Magnetization steps of spins 1 on a pair of edge-sharing tetrahedra

All 6 sites have spin s = 1. H = Σ J Sᵢ·Sⱼ over 11 bonds:
J = 1 on 1–2, 1–3, 1–4, 1–5, 1–6, 2–3, 2–4, 2–5, 2–6, 3–4, 5–6
Bound the lowest energy E(S) of each total spin. With M the total Sᶻ, which M are provably the ground state's in H − hM?

Bounds on E(S) are rounded outwards (lower ones down, upper ones up). Gaps, steps and percentages come from the printed numbers.

The polarized state has E(6) = 11×1 = 11. A magnon Σ uᵢS⁻ᵢ lowers this by ε if εuᵢ = Σⱼ J sⱼ(uᵢ − uⱼ). Here Σⱼ J sⱼ is 5 on {1,2} and 3 on {3,4,5,6}, which leads to ε(ε − 2)(ε − 4)²(ε − 6)² = 0. The largest ε is 6 (2-fold). With each spin split into 2s spins 1/2, magnons are bosons whose hard cores and SᶻSᶻ repulsion (J > 0) only raise the energy, so E(6 − k) ≥ 11 − 6k, and ε is the saturation field. A mode with this ε has u = 1 on {1} and −1 on {2}, and 0 elsewhere.

For S = 2, split H − 1.25M into solvable pieces, whose minima add up to a lower bound. S(A) sums the spins on the sites A, and a ⊗ b → c gives the sizes of two spins and of their sum. M′ is a piece's own M:
  0.25 S₃·S₄ − 0.5M′ is least at 1 ⊗ 1 → 1: 0.25×(−1) − 0.5×1 = −0.75; likewise S₅·S₆
  0.0625 S(1,3,4)² − 0.125M′ is least at spin 0: 0.0625×0 − 0.125×0 = 0; likewise S(1,5,6)², S(2,3,4)² and S(2,5,6)²
  0.25 S(1,2,3,4)² − 0.5M′ is least at spin 0: 0.25×0 − 0.5×0 = 0; likewise S(1,2,5,6)²
  0.375 S(1,2)·S(3,4,5,6) is least at 2 ⊗ 4 → 2: 0.375×(−10) = −3.75
Bonds in several pieces get their full J: 2×0.5 = 1 on 1–2; 0.5 + 0.375 + 0.125 = 1 on 1–3; 0.5 + 0.25 + 2×0.125 = 1 on 3–4 (and bonds equivalent by symmetry). The pieces' fields total 2×0.5 + 2×0.125 = 1.25 on every site. Subtract the squares' s(s+1) terms, 5.5. The sum is −2×0.75 − 3.75 − 5.5 = −10.75, so at M = S, E(S) ≥ −10.75 + 1.25S.

A moment bound minimizes ⟨H⟩ requiring only ⟨O†O⟩ ≥ 0 for spin polynomials O of a given degree (at degree 3, scalars and vectors on connected sites), and that S² acts as S(S+1) in the moments used. From degree 2 it also uses two facts about a sector's lowest state: ⟨[H, Sᵢ·Sⱼ×Sₖ]⟩ = 0, and ⟨[O, [H, O]]⟩ ≥ 0 for O = Σ c Sᵢ·Sⱼ. At S = 2 the sizes are 4 (<0.1 s), 24 (<0.1 s) and 69 (0.2 s) moments. Certified bounds on E(S), with the pieces retuned for each S:
S | multiplets | magnons ≥ | pieces ≥ | degree 1 ≥ | degree 2 ≥ | degree 3 ≥ | trial ≤
5 | 5 | 5.000 | 4.333 | 0.999 | 4.999 | 4.999 | 5.000
4 | 15 | −1.000 | −1.375 | −4.001 | −0.001 | −0.001 | 0.001
3 | 29 | −7.000 | −5.500 | −8.001 | −4.001 | −4.001 | −3.999
2 | 40 | −13.000 | −8.250 | −9.965 | −7.001 | −7.001 | −6.999
1 | 36 | −19.000 | −9.000 | −9.501 | −7.289 | −7.037 | −6.999
0 | 15 | −25.000 | −9.000 | −8.001 | −7.015 | −7.001 | −6.999

Relative to the spectrum's width, about 11 + 6.999 = 17.999, the worst gaps to the trial energies are 100% for magnons (at S = 0), 11% for pieces (at S = 0), 22% for degree 1 (at S = 3), 1.6% for degree 2 (at S = 1) and 0.21% for degree 3 (at S = 1).

M = S is lowest wherever its trial energy − hS is below the lower bound − hS′ of every other spin S′. That proves these steps below saturation:
  M = 2 between h = −6.999 + 7.037 = 0.038 and −4.001 + 6.999 = 2.998
  M = 3 between h = −3.999 + 7.001 = 3.002 and −0.001 + 3.999 = 3.998
  M = 4 between h = 0.001 + 4.001 = 4.002 and 5 − 0.001 = 4.999
  M = 5 between h = 5 + 0.001 = 5.001 and 11 − 5 = 6
The widest of these, at 1/3 of the full M, spans 49% of the saturation field. The table leaves M = 0 and 1 undecided.